A donor in a parabolic well and a parallel magnetic field

The confinement has ω_x = 2, and B = 2 lies along z. In effective atomic units and without spin, H = ½(p + A)² + 2x² − 1/r, with A = (0, 2x, 0). Enclose E, the lowest level with even parity under (x, y) → (−x, −y) and even parity under z → −z, in the 3D continuum.

Bounds, including intermediate ones, are rounded outwards (lower ones down, upper ones up), and each ε up to which W ≥ 0 is proved is rounded down. Gaps and percentages come from the printed numbers.

Expanded, H = H₀ − 1/r with H₀ = ½p² + 4x² + 2x p_y. Its normal modes have Ω⁴ − 8Ω² = 0, or Ω = 0 and 2.828, and motion along z is free. So its spectrum in the sector starts at E₀ ≈ 1.414.

By the diamagnetic inequality, 0.315(p + A)² − 1/r ≥ −0.5/0.63. The rest of H is at least 0.7119, so E ≥ −0.0818. Giving 0.245p² to the attraction puts its level n = 1 at −0.5/0.49. Then H₀ − 0.245p² has Ω⁴ − 4.08Ω² = 0, or Ω = 0 and 2.0199, so it's at least 1.0099. Together, E ≥ −0.0106. From above, the trial function e^(−λr) with nℓ, m = 1s, 0 has ⟨H⟩ = 0.5λ² − λ + 4/λ², and λ = 2 gives E ≤ 1.

To prove E ≥ ε, show that H − ε has no negative eigenvalue. For a share t of the kinetic energy, write H − ε = [t(p² + λ²)/2 − 1/r] + W. The bracket is diagonal in the Sturmians, which are Coulomb functions with the common exponent λ and ⟨1/r⟩ = 1. Its entries are tλn − 1, with n = radial nodes + ℓ + 1, so only the first few are negative. If W ≥ 0, then W ≥ WP(PWP)⁻¹PW for any projector P (Aronszajn), and with P on a few Sturmians that leaves a finite matrix. For one function φ, with w = ⟨s, Wφ⟩ on each Sturmian s, the determinant changes sign, so that one negative eigenvalue is lifted, if ⟨φ, Wφ⟩ + Σw²/(tλn − 1) < 0. Sturmians left out of a table have w = 0.

Take t = 0.3, λ = 2.5 and ε = 0.22. Then H₀ − 0.15p² has Ω⁴ − 5.6Ω² = 0, or Ω = 0 and 2.3664, so it's at least 1.1832. That is at least ε + tλ²/2 = 1.1575, so W ≥ 0. For the single Sturmian φ with nℓ, m = 1s, 0,
  Wφ = [1.75/r − 3.345 + 4x² + 2x p_y]φ.
The table has each operator's element between s and φ at λ = 1. By scaling, w is their sum with the weights −3.345/2.5 = −1.338, 4/2.5³ = 0.256 and 2/2.5 = 0.8, plus 1.75 for s = φ.
s (nℓ, m) | overlap | x² | x p_y | w | tλn − 1 | w²/(tλn − 1)
1s, 0 | 1 | 1 | 0 | 0.6680 | −0.25 | −1.785
2s, 0 | −√2/2 | −3√2/2 | 0 | 0.4031 | 0.5 | 0.3250
3s, 0 | 0 | √3 | 0 | 0.4434 | 1.25 | 0.1573
3d, 2 | 0 | 3/2 | 1/2 | 0.7840 | 1.25 | 0.4917
3d, 0 | 0 | −√6/2 | 0 | −0.3135 | 1.25 | 0.07863
3d, −2 | 0 | 3/2 | −1/2 | −0.01600 | 1.25 | 2.0e-4
4s, 0 | 0 | −1/2 | 0 | −0.1280 | 2 | 0.008192
4d, 2 | 0 | −√6/4 | 0 | −0.1568 | 2 | 0.01229
4d, 0 | 0 | 1/2 | 0 | 0.1280 | 2 | 0.008192
4d, −2 | 0 | −√6/4 | 0 | −0.1568 | 2 | 0.01229
The last column and ⟨φ, Wφ⟩ = 0.6680 add up to −0.023 < 0. That lifts the bracket's only negative entry, so E ≥ 0.22.

Now P takes all Sturmians with n ≤ N. The upper bound is Rayleigh–Ritz's in the same shells, with its own λ, and both are checked in interval arithmetic.
N | functions | λ | t | lower | upper | gap/binding | seconds, given λ
1 | 1 | 2.5 | 0.3 | 0.23 | 1.00 | 0.78 | 0.01
2 | 2 | 1.9 | 0.43 | 0.29 | 0.86 | 0.58 | 0.02
3 | 6 | 2.8 | 0.23 | 0.329 | 0.54 | 0.21 | 0.01
5 | 19 | 2.8 | 0.22 | 0.371 | 0.451 | 0.081 | 0.02
7 | 44 | 4 | 0.115 | 0.406 | 0.4335 | 0.028 | 0.04
10 | 110 | 4 | 0.113 | 0.4200 | 0.4267 | 0.0068 | 0.1
14 | 280 | 4 | 0.113 | 0.42474 | 0.42535 | 6.2e-4 | 0.6
17 | 489 | 5 | 0.074 | 0.425160 | 0.425255 | 9.6e-5 | 1
With E₀ ≈ 1.4142136, the binding energy obeys 0.988958 ≤ E₀ − E ≤ 0.989054, and relative gaps use its lower end. The earlier lower bounds fall short of the best upper one by 51% (diamagnetic inequality), 44% (shared kinetic energy) and 21% (one-function projection).

Keeping only the lowest angular momenta, at N = 14 and the same λ, with t searched afresh:
max ℓ | its weight in ψ at N = 17 (uncertified) | lower | upper
0 | 0.9036 | 0.18 | 0.83
2 | 0.0827 | 0.339 | 0.504
4 | 0.0113 | 0.393 | 0.445
6 | 0.0019 | 0.413 | 0.4302
8 | 3.7e-4 | 0.4212 | 0.4266

At N = 14 and λ = 4, a small t leaves more Sturmians with tλn < 1, and a large t makes W ≥ 0 fail sooner:
t | 1/(tλ) | W ≥ 0 is proved up to ε = | lower
0.01 | 25.0 | 1.3271 | none found
0.03 | 8.33 | 1.1528 | 0.4172
0.06 | 4.17 | 0.8911 | 0.4233
0.113 | 2.21 | 0.4279 | 0.42474
0.22 | 1.14 | −0.5111 | −0.512

The best Ritz function's moments (uncertified), with the first trial's in brackets, are ⟨1/r⟩ ≈ 1.52 (2.00), ⟨x²⟩ ≈ 0.174 (0.250), ⟨y²⟩ ≈ 0.420 (0.250), ⟨z²⟩ ≈ 0.540 (0.250) and ⟨L_z⟩ ≈ 0.140 (0).

Varying a factor on the confining frequencies:
factor | E₀ | binding at least | at most
0.3 | 1.044 | 1.00989 | 1.01028
0.7 | 1.221 | 0.99079 | 0.99117
1 | 1.414 | 0.98895 | 0.98906
1.4 | 1.720 | 0.9979 | 0.9993
So the binding energy isn't monotonic in it.